Two-electron density-matrix bounds for isocyanoborane (H₂BNC) with B–N at 2.4 Å, (10e, 10o)

The model geometry is planar C2v, with these bond lengths in Å: B–N 1.43; C–N 1.18; each B–H 1.20. Angles: B–N–C 180°, H1–B–N 118°. From there B–N is set to 2.4 Å, the pieces moving rigidly. H is the Coulomb Hamiltonian of 10 electrons in the 10 natural orbitals of a ¹A₁ CASSCF/def2-SVP solution, with 5 inner orbitals (4 a₁, 1 b₂) kept full. This finite model is defined by its integrals in double precision, and its lower bounds say nothing about the continuum.

Orbitals (C2v labels; main atomic weights; outer means beyond the valence shells):
1 (a₁): σ(C–N); C 2s 41%, N 2s 36%
2 (a₁): on C; C 2p 52%, C 2s 37%
3 (b₂): in-plane π(C–N); N 2p 64%, C 2p 35%
4 (b₁): π(C–N); N 2p 66%, C 2p 34%
5 (a₁): σ(B–N); N 2p 50%, N 2s 25%
6 (b₁): π*(C–N); C 2p 64%, N 2p 34%
7 (a₁): σ*(B–N); B 2p 48%, B 2s 14%, non-valence 12%
8 (b₂): in-plane π*(C–N); C 2p 61%, N 2p 35%
9 (a₁): σ*(C–N); C 2p 36%, N 2p 21%, C 2s 21%
10 (b₁): outer N p

The determinant Φ with occupations |2222200000⟩ lies at −117.8882 hartree. E is H's lowest singlet eigenvalue, in millihartree (mEh) from there, and −E will be called the correlation energy. How closely does each positivity condition bound E, and what does it forbid?

Energy bounds are rounded outwards (lower ones down, upper ones up). The gaps and percentages that follow come from the printed numbers, and are rounded down where marked ≥.

⟨H⟩ is linear in the one- and two-electron density matrices (the moments), so its minimum under conditions that every state obeys is a lower bound, here certified in interval arithmetic. The minimizing moments are called the optimum. With annihilators a, occupations n = a†a and their total N, ⟨B†B⟩ ≥ 0 for any linear combination B of monomials aa (D), a†a† (Q) or a†a (G). For aaa (T1) or a†aa (T2), the three-electron terms cancel in ⟨B†B + BB†⟩ ≥ 0. The moments are spin-invariant, and obey the sum rules ⟨X(N − 10)⟩ = ⟨XS_z⟩ = 0 for X = 1 or a†a. So the 10 electrons form 15 singlet and 30 triplet pairs, as do the 10 holes. The 821 distinct moments fill blocks of these sizes.
operators | A₁ | A₂ | B₁ | B₂
D, Q, spin 0 | 24 | 6 | 15 | 10
D, Q, spin 1 | 14 | 6 | 15 | 10
G, spin 0 | 38 | 12 | 30 | 20
G, spin 1 | 38 | 12 | 30 | 20
T1, spin 1/2 | 105 | 60 | 95 | 70
T1, spin 3/2 | 30 | 30 | 34 | 26
T2, spin 1/2 | 320 | 180 | 288 | 212
T2, spin 3/2 | 135 | 90 | 129 | 96

H couples Φ by V = 153 mEh to a function with occupations |2222002000⟩ that lies Δ = 931 above it, so those two alone reach about Δ/2 − √(V² + Δ²/4) = −24. Full CI (5,072 ¹A₁ functions) gives a state Ψ with the leading weights |2222200000⟩ 0.897, |2222002000⟩ 0.019, |2211210100⟩ 0.015, |2202200200⟩ 0.011, |2220220000⟩ 0.010, |2212101100⟩ 0.0048 and occupations 1.988, 1.968, 1.943, 1.942, 1.940, 0.069, 0.063, 0.062, 0.018, 0.007. Ψ proves E ≤ −176.312 and is numerically exact, so a lower bound's gap to that is its own slack. Among cheaper upper bounds, CISD (112 functions) gives −158.4, CISDT (554 functions) gives −161.8 and CISDTQ (1,749 functions) gives −175.28.

In the ladder, Pauli caps each spin orbital at one electron. An eigenvalue is the least value of a condition's mean square over B with coefficients of norm 1, and the last column has those below −10⁻⁵ of the next two conditions, at each optimum.
conditions | E ≥ | gap | gap over −E | seconds | eigenvalues
D | −7181 | 7004.688 | 3973% | 0.3 | Q −3.6, G −18
D+Pauli | −5792 | 5615.688 | 3185% | 0.3 | Q −1.0, G −6.1
DQ | −1905 | 1728.688 | 980% | 0.3 | G −2.9, T1 −0.47
DG | −225.9 | 49.588 | 28% | 0.4 | Q −0.070, T1 −0.070
DQG | −210.2 | 33.888 | 19% | 0.4 | T1 −0.016, T2 −0.026
DQG+T1 | −191.64 | 15.328 | 8.7% | 1.0 | T2 −0.0052
DQG+T2 | −177.709 | 1.397 | 0.79% | 8.0 | –
DQG+T1+T2 | −177.709 | 1.397 | 0.79% | 9.0 | –

D alone lets orbital 1 [σ(C–N)] hold 4.04 electrons, and Pauli closes 20% of the D gap.

The D+Pauli optimum violates Q, for example on orbitals 1 [σ(C–N)] and 6 [π*(C–N)]. For B = a†₁↑a†₆↑, B†B = (1−n₁↑)(1−n₆↑) = 1 − n₁↑ − n₆↑ + n₁↑n₆↑ has the mean 0.004 in Ψ, but −0.722 in that optimum. In all, Q closes 69% of the D+Pauli gap. Imposing this inequality alone gives E ≥ −5581, or 5.4% of the gain from Q. All of Q on these 2 orbitals gives E ≥ −5547, or 6.3% of that gain.

The DQ optimum violates G, for example on orbitals 3 [in-plane π(C–N)] and 8 [in-plane π*(C–N)]. Take B₁ = a†₈↑a₃↓ and B₂ = a†₃↑a₈↓.
rounded mean of | Ψ | DQ
B₁†B₁ = n₃↓(1−n₈↑) = n₃↓ − n₃↓n₈↑ | 0.956 | 0.186
B₂†B₂ = (1−n₃↑)n₈↓ = n₈↓ − n₃↑n₈↓ | 0.015 | −0.034
B₁†B₂ = a†₃↓a₈↑a†₃↑a₈↓ = −a†₃↑a†₃↓a₈↓a₈↑ | 0.111 | 0.702
The last column's −0.034 for B₂ is already impossible, and the cross term makes it worse. For B = B₁ − B₂, ⟨B†B⟩ = 0.186 − 0.034 − 2×0.702 = −1.252, against 0.749 in Ψ. In all, G closes 98% of the DQ gap. Imposing this 2×2 block alone gives E ≥ −1890, or 0.9% of the gain from G. All of G on these 2 orbitals gives E ≥ −1876, or 1.7% of that gain.

The DG optimum violates Q, for example on orbitals 2 [on C], 3 [in-plane π(C–N)] and 8 [in-plane π*(C–N)]. Take B₁ = a†₈↑a†₈↓, B₂ = a†₃↑a†₃↓ and B₃ = a†₂↑a†₂↓.
rounded mean of | Ψ | DG
B₁†B₁ = (1−n₈↑)(1−n₈↓) = 1 − n₈↑ − n₈↓ + n₈↑n₈↓ | 0.955 | 0.948
B₂†B₂ = (1−n₃↑)(1−n₃↓) = 1 − n₃↑ − n₃↓ + n₃↑n₃↓ | 0.014 | 0.013
B₃†B₃ = (1−n₂↑)(1−n₂↓) = 1 − n₂↑ − n₂↓ + n₂↑n₂↓ | 0.009 | 0.008
B₁†B₂ = a₈↓a₈↑a†₃↑a†₃↓ = a†₃↑a†₃↓a₈↓a₈↑ | −0.111 | −0.135
B₁†B₃ = a₈↓a₈↑a†₂↑a†₂↓ = a†₂↑a†₂↓a₈↓a₈↑ | −0.038 | −0.096
B₂†B₃ = a₃↓a₃↑a†₂↑a†₂↓ = a†₂↑a†₂↓a₃↓a₃↑ | 0.005 | −0.003
For B = B₁ + 3B₂ + 3B₃, the last column gives ⟨B†B⟩ = 0.948 + 9×0.013 + 9×0.008 − 6×0.135 − 6×0.096 − 18×0.003 = −0.303, against 0.358 in Ψ. In all, Q closes 32% of the DG gap. Imposing this 3×3 block alone gives E ≥ −225.5, or 2.5% of the gain from Q. All of Q on these 3 orbitals gives E ≥ −225.4, or 3.2% of that gain.

The DQG optimum violates T1, for example on orbitals 2 [on C], 5 [σ(B–N)] and 7 [σ*(B–N)]. Take B₁ = a₅↓a₅↑a₂↑ and B₂ = a₇↓a₇↑a₂↑ (braces are anticommutators).
rounded mean of | Ψ | DQG
{B₁†, B₁} = n₂↑n₅↑n₅↓ + (1−n₂↑)(1−n₅↑)(1−n₅↓) = 1 − n₂↑ − n₅↑ − n₅↓ + n₂↑n₅↑ + n₂↑n₅↓ + n₅↑n₅↓ | 0.948 | 0.958
{B₂†, B₂} = n₂↑n₇↑n₇↓ + (1−n₂↑)(1−n₇↑)(1−n₇↓) | 0.033 | 0.018
{B₁†, B₂} = [n₂↑ + (1−n₂↑)]a†₅↑a†₅↓a₇↓a₇↑ = a†₅↑a†₅↓a₇↓a₇↑ | −0.141 | −0.153
In the last column the cross term's size exceeds the Cauchy–Schwarz limit √(0.958×0.018) = 0.131. For B = B₁ + 5B₂, ⟨B†B + BB†⟩ = 0.958 + 25×0.018 − 10×0.153 = −0.122, against 0.363 in Ψ. In all, T1 closes 55% of the DQG gap. Imposing this 2×2 block alone gains next to nothing. All of T1 on these 3 orbitals gives E ≥ −209.4, or 4.3% of the gain from T1.

The DQG optimum violates T2, for example on orbitals 3 [in-plane π(C–N)], 7 [σ*(B–N)] and 8 [in-plane π*(C–N)]. For B = a†₇↓a₈↑a₃↑, {B†, B} = n₃↑(1−n₇↓)n₈↑ + (1−n₃↑)n₇↓(1−n₈↑) = n₇↓ − n₃↑n₇↓ + n₃↑n₈↑ − n₇↓n₈↑ has the mean 0.004 in Ψ, but −0.003 in that optimum. In all, T2 closes 96% of the DQG gap. Imposing this inequality alone gains next to nothing. All of T2 on these 3 orbitals gains next to nothing.

The DQG+T1 optimum violates T2, for example on orbitals 1 [σ(C–N)], 3 [in-plane π(C–N)], 4 [π(C–N)], 5 [σ(B–N)], 7 [σ*(B–N)], 8 [in-plane π*(C–N)] and 9 [σ*(C–N)]. Take B₁ = a†₁↓a₉↑a₈↑, B₂ = a†₇↓a₈↑a₅↑, B₃ = a†₄↓a₄↑a₃↑ and B₄ = a†₈↓a₈↑a₃↑, with {B₁†, B₃} = {B₂†, B₃} = 0.
rounded mean of | Ψ | DQG+T1
{B₁†, B₁} = (1−n₁↓)n₈↑n₉↑ + n₁↓(1−n₈↑)(1−n₉↑) = n₁↓ − n₁↓n₈↑ − n₁↓n₉↑ + n₈↑n₉↑ | 0.9590 | 0.9558
{B₂†, B₂} = n₅↑(1−n₇↓)n₈↑ + (1−n₅↑)n₇↓(1−n₈↑) | 0.0469 | 0.0470
{B₃†, B₃} = n₃↑n₄↑(1−n₄↓) + (1−n₃↑)(1−n₄↑)n₄↓ | 0.0116 | 0.0110
{B₄†, B₄} = n₃↑n₈↑(1−n₈↓) + (1−n₃↑)(1−n₈↑)n₈↓ | 0.0040 | 0.0035
{B₁†, B₂} = [n₈↑ + (1−n₈↑)]a†₇↓a†₉↑a₅↑a₁↓ = a†₇↓a†₉↑a₅↑a₁↓ | 0.0004 | 0.0070
{B₁†, B₄} = [n₈↑ + (1−n₈↑)]a†₈↓a†₉↑a₃↑a₁↓ = a†₈↓a†₉↑a₃↑a₁↓ | 0.0179 | 0.0246
{B₂†, B₄} = −[n₈↑ + (1−n₈↑)]a†₅↑a†₈↓a₇↓a₃↑ = −a†₅↑a†₈↓a₇↓a₃↑ | −0.0076 | −0.0102
{B₃†, B₄} = [n₃↑ + (1−n₃↑)]a†₄↑a†₈↓a₈↑a₄↓ = a†₄↑a†₈↓a₈↑a₄↓ | 0.0024 | 0.0041
For B = B₁ − 5B₂ + 8B₃ − 22B₄, the last column gives ⟨B†B + BB†⟩ = 0.9558 + 25×0.0470 + 64×0.0110 + 484×0.0035 − 10×0.0070 − 44×0.0246 − 220×0.0102 − 352×0.0041 = −0.3108, against 1.5015 in Ψ. In all, T2 closes 91% of the DQG+T1 gap. Imposing this 4×4 block alone gives E ≥ −191.61, or 0.2% of the gain from T2. All of T2 on these 7 orbitals gives E ≥ −191.34, or 2.2% of that gain.

The optima's moments, here and above, are uncertified. In this selection, n with no arrow counts both spins, and S is an orbital's spin.
rounded mean of | Ψ | DQG+T1+T2 | DQG+T1 | DQG | DQ
n₁ | 1.988 | 1.987 | 1.985 | 1.982 | 1.274
n₂ | 1.968 | 1.966 | 1.957 | 1.946 | 1.071
n₃ | 1.943 | 1.942 | 1.933 | 1.926 | 1.237
n₄ | 1.942 | 1.941 | 1.931 | 1.927 | 1.306
n₅ | 1.940 | 1.939 | 1.935 | 1.929 | 1.200
n₆ | 0.069 | 0.071 | 0.081 | 0.088 | 0.971
n₇ | 0.063 | 0.065 | 0.080 | 0.092 | 0.974
n₈ | 0.062 | 0.064 | 0.069 | 0.075 | 0.797
n₉ | 0.018 | 0.018 | 0.020 | 0.022 | 0.724
n₁₀ | 0.007 | 0.007 | 0.008 | 0.012 | 0.448
a†₇↑a†₇↓a₅↓a₅↑ | −0.141 | −0.142 | −0.147 | −0.153 | −0.068
a†₈↑a†₈↓a₃↓a₃↑ | −0.111 | −0.112 | −0.114 | −0.110 | −0.702
a†₆↑a†₆↓a₄↓a₄↑ | −0.105 | −0.106 | −0.112 | −0.108 | −0.430
S₃·S₈ | −0.016 | −0.015 | −0.017 | −0.015 | 0.596
S₄·S₆ | −0.016 | −0.015 | −0.016 | −0.016 | 0.227

So −177.709 ≤ E ≤ −176.312. CISD provably holds at least 158.4/210.2 ≥ 75.3% of the correlation energy by DQG, and 158.4/177.709 ≥ 89.1% by DQG+T1+T2.